Envelope bounds from Coulomb and oscillator tangents

A particle in three dimensions has H = −∇² + V with V = 4r^(3/2) (ħ²/2m = 1). E(n, ℓ) is the level with n radial nodes and angular momentum ℓ. Enclose E(0, 2), E(1, 2) and E(2, 1).

Bounds are rounded outwards (lower ones down, upper ones up). Percentage gaps come from the rounded numbers as printed.

Here V′ = 6√r, and
  (r²V′)′ = 15r^(3/2) ≥ 0
  (V′/r)′ = −3/r^(3/2) ≤ 0
So V is convex in −1/r and concave in r². It lies above each tangent A − Z/r, with levels A − Z²/(2n + 2ℓ + 2)², and below each tangent B + ω²r², with levels B + ω(4n + 2ℓ + 3).

E(0, 2). The best Coulomb contact solves r³V′ = 18, near r = 1.37. At r = 49/36, Z = r²V′ = 16807/1296 and A = V + rV′ = 1715/108, so E ≥ 1715/108 − (16807/7776)² > 11.20. For the oscillator r³V′ = 49/2 near 1.49. At r = 25/16, ω² = V′/(2r) = 12/5 and B = V − rV′/2 = 125/64, so E ≤ 125/64 + 7√(12/5) = 125/64 + 14√15/5 < 12.80.

E(1, 2). The best Coulomb contact solves r³V′ = 32, near r = 1.61. At r = 25/16, Z = r²V′ = 9375/512 and A = V + rV′ = 625/32, so E ≥ 625/32 − (9375/4096)² > 14.29. For the oscillator r³V′ = 121/2 near 1.94. At r = 16/9, ω² = V′/(2r) = 9/4 and B = V − rV′/2 = 64/27, so E ≤ 64/27 + 11√(9/4) = 1019/54 < 18.88.

E(2, 1). The best Coulomb contact solves r³V′ = 32, near r = 1.61. At r = 25/16, Z = r²V′ = 9375/512 and A = V + rV′ = 625/32, so E ≥ 625/32 − (9375/4096)² > 14.29. For the oscillator r³V′ = 169/2 near 2.13. At r = 9/4, ω² = V′/(2r) = 2 and B = V − rV′/2 = 27/8, so E ≤ 27/8 + 13√2 < 21.76.

The bounds, and their gap as a share of the state's kinetic energy, are
level | lower | upper | numerical (uncertified) | kinetic energy (uncertified) | gap
E(0, 2) | 11.20 | 12.80 | 12.598 | 5.40 | 30%
E(1, 2) | 14.29 | 18.88 | 18.352 | 7.86 | 58%
E(2, 1) | 14.29 | 21.76 | 21.024 | 9.01 | 83%